Certified bond orders and spin densities of a six-site cluster with 11 bonds in the Hubbard model

The six sites have one orbital each, and the 11 bonds are 1–2–3–4–5–6, 1–4, 1–6, 2–5, 2–6, 3–5 and 3–6. The Hamiltonian is H = −t Σ hᵢⱼ + U Σ nᵢ↑nᵢ↓, where hᵢⱼ = Σσ (c†ᵢσ cⱼσ + h.c.) hops along a bond. Here t = −1 and U = 2, so energies are in units of |t|.

Consider the lowest state of this finite lattice model with three electrons and total spin S = Sᶻ = 1/2, or the equal mixture if there are several. We bound its expectation values of 11 local operators X, such as h₂₆, Sᶻ₂, n₂↑n₂↓ and S₁·S₄. A bond's order is ⟨hᵢⱼ⟩/2.

Bounds are rounded outwards (lower ones down, upper ones up, after a tiny safety margin that can shift even round values). Ratios and percentages come from the printed numbers.

The one-electron levels are −2.414, −1 (twice), 0.268, 0.414 and 3.732, so three free electrons leave an open shell, with one in the two orbitals at −1. A numerical eigenvector of spin 1/2 over 90 determinants shows that the lowest doublet has ⟨H⟩ ≤ −5.3540, against −5.2413 for the best determinant found, a correlation energy of 0.1127. So that doublet's ⟨X⟩ lies between the least and greatest values over all moments that obey its ceiling on ⟨H⟩, make ⟨A†B⟩ a positive semidefinite matrix, and have ⟨A†Z⟩ = 0 for Z = Σnᵢ − 3 and the total Sᶻ − 1/2 and S⁺. Operators that lead to an impossible sector are set to annihilate the state. They are also invariant under the eight permutations of the sites that preserve H. A and B run over 1, cᵢσ, nᵢ, nᵢ↑nᵢ↓, cᵢ↑cᵢ↓ and the spins Sᵢ and the families below, together with adjoints, spin-rotated images and i ↔ j.

level | added | moments | ⟨H⟩ ≥ | room under the ceiling | room/correlation energy | seconds for all X
1 | nᵢ↓cᵢ↑ on the 6 sites | 86 | −5.4730 | 0.1190 | 106% | 0.9
2 | Sᶻᵢcⱼ↑ + S⁻ᵢcⱼ↓ on the 11 bonds | 216 | −5.4046 | 0.0506 | 45% | 4.1
3 | Sᶻᵢcₖ↑ + S⁻ᵢcₖ↓ on the 4 pairs i, k two bonds apart; c†c and cc on all 15 pairs (the D, Q and G conditions) | 388 | −5.3544 | 0.0004 | 0.35% | 16
4 | stationarity conditions, ⟨[H, A†B]⟩ = 0, true of any eigenstate, for A and B of the form cᵢ↑ or nᵢ↓cᵢ↑ | 392 | −5.3543 | 0.0003 | 0.27% | 17

Each end of each interval on ⟨X⟩ has its own verified certificate.

X | level 1 | level 2 | level 3 | level 4 | symmetry-averaged trial state
h₁₂ | [−0.722, −0.595] | [−0.709, −0.640] | [−0.6924, −0.6882] | [−0.6912, −0.6897] | −0.6904
h₁₄ | [−1.18, −0.63] | [−1.12, −0.77] | [−0.9797, −0.9534] | [−0.9683, −0.9643] | −0.9666
h₂₃ | [−0.63, −0.35] | [−0.574, −0.406] | [−0.4979, −0.4849] | [−0.4917, −0.4908] | −0.4915
h₂₆ | [−0.26, 0.10] | [−0.14, 0.08] | [−0.0121, 0.0012] | [−0.0064, −0.0044] | −0.0054
h₂₆ − h₁₄ | [0.57, 1.07] | [0.76, 1.05] | [0.9529, 0.9692] | [0.9583, 0.9637] | 0.9612
Sᶻ₁ | [−0.080, 0.084] | [−0.059, 0.040] | [−0.0182, −0.0143] | [−0.0164, −0.0160] | −0.0163
Sᶻ₂ | [0.083, 0.165] | [0.105, 0.155] | [0.1321, 0.1341] | [0.1330, 0.1332] | 0.1331
n₁↑n₁↓ | [−0.001, 0.076] | [0.013, 0.061] | [0.0364, 0.0403] | [0.0380, 0.0386] | 0.0383
n₂↑n₂↓ | [0.000, 0.038] | [0.007, 0.035] | [0.0235, 0.0258] | [0.0243, 0.0249] | 0.0246
S₁·S₄ | [−0.39, 0.39] | [−0.173, −0.038] | [−0.1092, −0.1002] | [−0.1058, −0.1039] | −0.1046
S₂·S₆ | [−0.31, 0.33] | [−0.019, 0.056] | [0.0210, 0.0260] | [0.0215, 0.0253] | 0.0233

Level 1 proves that ⟨h₂₆⟩ > ⟨h₁₄⟩. Level 3 proves that the spin density on site 1 is negative. Subtracting level 4's intervals of h₂₆ and h₁₄ would give [0.9579, 0.9639], 1.11 times as wide as bounding the difference itself.

A worse trial state raises the ceiling. At level 3 the interval for h₁₄ then grows like this:

ceiling raised by | room | interval | width/√room
0 | 0.0004 | [−0.9797, −0.9534] | 1.3
0.0003 | 0.0007 | [−0.9851, −0.9480] | 1.4
0.0009 | 0.0013 | [−0.9928, −0.9403] | 1.5
0.005 | 0.0054 | [−1.0215, −0.9114] | 1.5

From the first row to the third, the width goes as the room to the power 0.59.